The As1–C4 spin correlation in arsabenzene from density matrices under an energy cap

Arsabenzene, C₅H₅As, is the planar ring As–CH–CH–CH–CH–CH, numbered 1 to 6 in that order. The ring atoms lie on a circle in the yz plane, with z pointing from its centre to As1 and numbers increasing from +z towards +y, and outside bonds are radial. Its bonds, and their symmetric copies, are As1–C2 = 1.86, C2–C3 = 1.40, C3–C4 = 1.40 and C–H = 1.09 Å. Ĥ is the Coulomb Hamiltonian of 6 π electrons (62 more are frozen) in 6 orbitals: π₁² π₂² π₃² of Hartree–Fock (RHF) in cc-pVDZ, and the 3 virtual π combinations closest to the STO-3G space. Its rounded integrals define a finite-basis problem, not the continuum one. Energies are in mEh, with totals counted from E(RHF) = −2426.394 Eh. The Fock levels are π₁ −483 (25% on C4), π₂ −356 (27% each on C2 and C6), π₃ −303 (43% on As1), π₄ 138 (44% on As1), π₅ 225 (27% each on C3 and C5) and π₆ 410 (28% on C4). Percentages are uncertified weights of orbitals on atoms and, below, of vectors in excitations i → a of the RHF determinant (only the largest are listed).

ψ is the lowest of 95 ¹A₁ states (in C₂v), and A is the As1–C4 spin correlation, the scalar product of the π spins on the two atoms. Operators are projected on these states. Atomic orbitals are the valence STO-3G functions, projected on the active orbitals and Löwdin-orthogonalized. Enclose ⟨A⟩ in ψ by semidefinite programs over the 204 elements of the one- and two-electron density matrices, given the electron number N, the spin S and an upper bound U on the energy. Bounds are rounded outwards. Widths are taken from the printed bounds; other table entries, intermediate steps and diagnostics use unrounded values.

On the ¹A₁ states, verified factorizations give A₋ = −0.75 ≤ A ≤ A₊ = 0.25. Every state has ⟨O†O⟩ ≥ 0 for O ~ aa (D), a†a† (Q) and a†a (G), and ⟨O†O + OO†⟩ ≥ 0 for aaa (T1) and a†aa (T2). For O ~ a†a that keep its spin and spatial symmetry, the eigenstate ψ also obeys 7 Brillouin equations ⟨[Ĥ, O]⟩ = 0 (B) and, being the lowest, stability, ⟨[O†, [Ĥ, O]]⟩ ≥ 0 (St). So ⟨A⟩ lies between the extremes of A over all density matrices that pass these tests and have ⟨Ĥ⟩ ≤ U; no gap is needed. With U = −65.78, from full CI, verified dual solutions give these intervals, whose widths are in units of 0.0655, the distance from RHF's −0.0589 to the uncertified true −0.1244:
conditions | largest block | seconds | energy ≥ | ⟨A⟩ | width
D and occupations ≤ 2 | 13 | 0.29 | −985 | [−2.26, 1.34] | 55
DQ | 13 | 0.27 | −329 | [−1.51, 0.76] | 35
DQG | 20 | 0.57 | −77 | [−0.25, 0.03] | 4.3
DQG + B | 20 | 0.61 | −77 | [−0.24, 0.03] | 4.1
DQG + T1 + T2 | 112 | 7.1 | −66.16 | [−0.148, −0.100] | 0.73
DQG + T1 + T2 + B | 112 | 7.1 | −66.16 | [−0.146, −0.101] | 0.69

B removes 3.6% of the DQG width. It cannot raise the energy bound, since the relaxed set is closed under orbital rotations. T1 and T2 take the distance from that bound to U from 11.22 to 0.38, for which a square-root law predicts a width of 0.28×√(0.38/11.22) ≈ 0.052; it is 0.048. Keeping occupations between 0 and 2, DQG + B gives [−0.27, 0.05] without D, [−0.26, 0.04] without Q and [−1.51, 0.76] without G.

On states of this N and S, with the squares O†O sorted by O's spin, the DQG certificates read, with rounded multipliers, A + 0.25 ⪰ 0.00797(U − Ĥ) + squares, whose mean in ψ includes 32% from singlet G, 24% from triplet G and 20% from singlet D; and 0.03 − A ⪰ 0.00449(U − Ĥ) + squares, whose mean in ψ includes 46% from singlet G, 31% from triplet G and 9.9% from singlet Q. DQG's extreme one-electron density matrices (uncertified) differ most in:
element | at the minimum | in ψ | at the maximum
π₁–π₄ | 0.095 | 0.005 | −0.098
π₃–π₆ | −0.078 | 0.004 | 0.098
π₃ | 1.819 | 1.904 | 1.884
π₄ | 0.182 | 0.099 | 0.119
The minimum has |⟨[Ĥ, O]⟩| = 47 for the rotation of π₁ into π₄, and a violated doublet T2 condition, led by a†(π₅) a(π₄) a(π₆). The maximum has |⟨[Ĥ, O]⟩| = 48 for the rotation of π₁ into π₄, and a violated doublet T2 condition, led by a†(π₄) a(π₅) a(π₃).

Looser caps give these intervals, beside the extremes over genuine states under the same cap:
cap U | all ¹A₁ states (uncertified) | DQG | DQG + B | DQG + B + St
none | – | [A₋, A₊] | [A₋, A₊] | [A₋, A₊]
0 (RHF) | [−0.47, 0.11] | [−0.51, 0.15] | [−0.47, 0.14] | [−0.47, 0.14]
−61.4 (CISD) | [−0.21, −0.05] | [−0.29, 0.05] | [−0.27, 0.04] | [−0.27, 0.04]
−65.78 (full CI) | [−0.1285, −0.1203] | [−0.25, 0.03] | [−0.24, 0.03] | [−0.24, 0.03]

The RHF value, −0.0589, is first excluded by DQG + T1 + T2, and DQG + T1 + T2 + B proves that correlation in this space lowers ⟨A⟩ by 0.042 to 0.088. ⟨A⟩ is negative, as DQG + T1 + T2 is the first to prove.